One electron in NH₄¹⁰⁺, with neighbouring nuclei 0.5 bohr apart

Nuclei of charges 7, 1, 1, 1 and 1 are fixed with the last four 0.5 bohr from the first, along ±x and ±y. In atomic units and in the continuum, an electron has h = −∇²/2 − Σ Zₖ/rₖ. Bound its lowest level E.

Final and intermediate bounds are rounded outwards (lower ones down, upper ones up), with their coefficients rounded in the safe direction and distances between nuclei down. Gaps come from the printed bounds.

1. The united atom. With kinetic shares 7/11, 1/11, 1/11, 1/11, 1/11, h is an average of atoms of charge 11, so E ≥ −11²/2 = −60.5.

2. One function on each nucleus. With K = (κ² − ∇²)/2, each 1/rₖ is K/κ on e^(−κrₖ) and at most K/(2κ) on its K-orthogonal complement (Coulomb Sturmians). In K's inner product their normalized overlap is S = (1 + κd)e^(−κd) at distance d. So h's nth level is at least −κ²/2 if Σ Zₖ + λₙ ≤ 2κ, where λₙ is the nth largest eigenvalue of SₖₗZₗ.
At κ = 9.02, S is at most 0.0607 (d = 0.5), 0.0126 (d = 0.5√2) and 0.0013 (d = 1), and λ₁ is at most the largest row sum with the weights 1, 0.071, 0.071, 0.071, 0.071:
nucleus 1: 7 + 0.284·0.0607 ≤ 7.018
nuclei 2, 3, 4 and 5: 1 + (7·0.0607 + 0.142·0.0126 + 0.071·0.0013)/0.071 ≤ 7.012
As 11 + 7.018 ≤ 2·9.02, E ≥ −9.02²/2 ≥ −40.69.

3. A ball around each nucleus. For any vector field F, −∇² ≥ div F − F². Take F outward, of size Z(1 − x²) with x = r/a, in disjoint balls of radius a, and zero outside. In a ball that leaves the potential −W, with W ≤ Z²(1 − x²)²/2 + 2Zx/a + Σ Zₖ/(dₖ − ax), summed over the other nuclei at distances dₖ. That sum is convex, so it lies below its chord. The resulting quartic is convex for x ≥ 0.6, and below that x² − x⁴/2 ≥ 0.82x². Outside the balls the attraction is harmonic, so it peaks on a surface, where it's below W. Hence E ≥ −max W.
Nucleus 1, a = 0.325: the chord runs from 4/0.5 = 8 to 4/0.175 ≤ 22.86, so
W ≤ 32.5 + 57.94x − 49x² + 49x⁴/2 ≤ max(32.5 + 0.6·57.94 − 0.36·40.18, 65.94) = 65.94.
Nuclei 2, 3, 4 and 5, a = 0.175: the chord runs from 7/0.5 + 2/0.7071 + 1 ≤ 17.83 to 7/0.325 + 2/0.5321 + 1/0.825 ≤ 26.51, so
W ≤ 18.33 + 20.11x − x² + x⁴/2 ≤ max(18.33 + 0.6·20.11 − 0.36·0.82, 37.94) = 37.94.
So E ≥ −65.94.

4. A trial state. Put e^(−s) at nucleus 1, with s = 7r. Its kinetic energy is (1/2)·7², and its potential is 7·v(s), with v = 1/s − (1/s + 1)e^(−2s).
Charge 7 at the centre: v = 1.
Charge 4 at distance 0.5: s = 3.5 and v ≥ 0.28454.
So E ≤ (1/2)·7² − 7·(7 + 4·0.28454) ≤ −32.46.

Result: −40.69 ≤ E ≤ −32.46. Relative to the trial state's total binding, 32.46, the gaps are 86.4% (united atom), 25.4% (Sturmians) and 103% (balls). The nuclei repel by 28/0.5 + 4/(0.5√2) + 2 ≥ 63.65, so the total is at least 22.96, above the −49/2 of separated nuclei.

Second case. Nuclei of charges 7, 1, 1, 1 and 1 are fixed with the last four 1.2 bohr from the first, along ±x and ±y.

1. The united atom. As in the last case.

2. A ball around each nucleus.
Nucleus 1, a = 0.78: the chord runs from 4/1.2 ≤ 3.334 to 4/0.42 ≤ 9.524, so
W ≤ 27.834 + 24.14x − 49x² + 49x⁴/2 ≤ max(27.834 + 24.14²/(4·40.18), 27.474) ≤ 31.46.
Nuclei 2, 3, 4 and 5, a = 0.42: the chord runs from 7/1.2 + 2/1.697 + 1/2.4 ≤ 7.429 to 7/0.78 + 2/1.277 + 1/1.98 ≤ 11.05, so
W ≤ 7.929 + 8.383x − x² + x⁴/2 ≤ max(7.929 + 0.6·8.383 − 0.36·0.82, 15.812) ≤ 15.82.
So E ≥ −31.46.

3. A trial state. Put e^(−s) at nucleus 1, with s = 7r. Its kinetic energy is (1/2)·7², and its potential is 7·v(s), with v = 1/s − (1/s + 1)e^(−2s).
Charge 7 at the centre: v = 1.
Charge 4 at distance 1.2: s = 8.4 and v ≥ 0.11904.
So E ≤ (1/2)·7² − 7·(7 + 4·0.11904) ≤ −27.83.

Result: −31.46 ≤ E ≤ −27.83. Relative to the trial state's total binding, 27.83, the gaps are 117% (united atom) and 13.0% (balls). The nuclei repel by 28/1.2 + 4/(1.2√2) + 2/2.4 ≥ 26.52, so the total is at least −4.94, above the −49/2 of separated nuclei.

Third case. Nuclei of charges 7, 1, 1, 1 and 1 are fixed with the last four 3 bohr from the first, along ±x and ±y.

1. The united atom. As in the last case.

2. A ball around each nucleus.
Nucleus 1, a = 1.95: the chord runs from 4/3 ≤ 1.334 to 4/1.05 ≤ 3.810, so
W ≤ 25.834 + 9.656x − 49x² + 49x⁴/2 ≤ max(25.834 + 9.656²/(4·40.18), 10.99) ≤ 26.42.
Nuclei 2, 3, 4 and 5, a = 1.05: the chord runs from 7/3 + 2/4.242 + 1/6 ≤ 2.972 to 7/1.95 + 2/3.192 + 1/4.95 ≤ 4.419, so
W ≤ 3.472 + 3.352x − x² + x⁴/2 ≤ max(3.472 + 0.6·3.352 − 0.36·0.82, 6.324) ≤ 6.33.
So E ≥ −26.42.

3. A trial state. Put e^(−s) at nucleus 1, with s = 7r. Its kinetic energy is (1/2)·7², and its potential is 7·v(s), with v = 1/s − (1/s + 1)e^(−2s).
Charge 7 at the centre: v = 1.
Charge 4 at distance 3: s = 21 and v ≥ 0.047619.
So E ≤ (1/2)·7² − 7·(7 + 4·0.047619) ≤ −25.83.

Result: −26.42 ≤ E ≤ −25.83. Relative to the trial state's total binding, 25.83, the gaps are 134% (united atom) and 2.3% (balls). The nuclei repel by 28/3 + 4/(3√2) + 2/6 ≥ 10.60, so the total is at least −15.82, above the −49/2 of separated nuclei.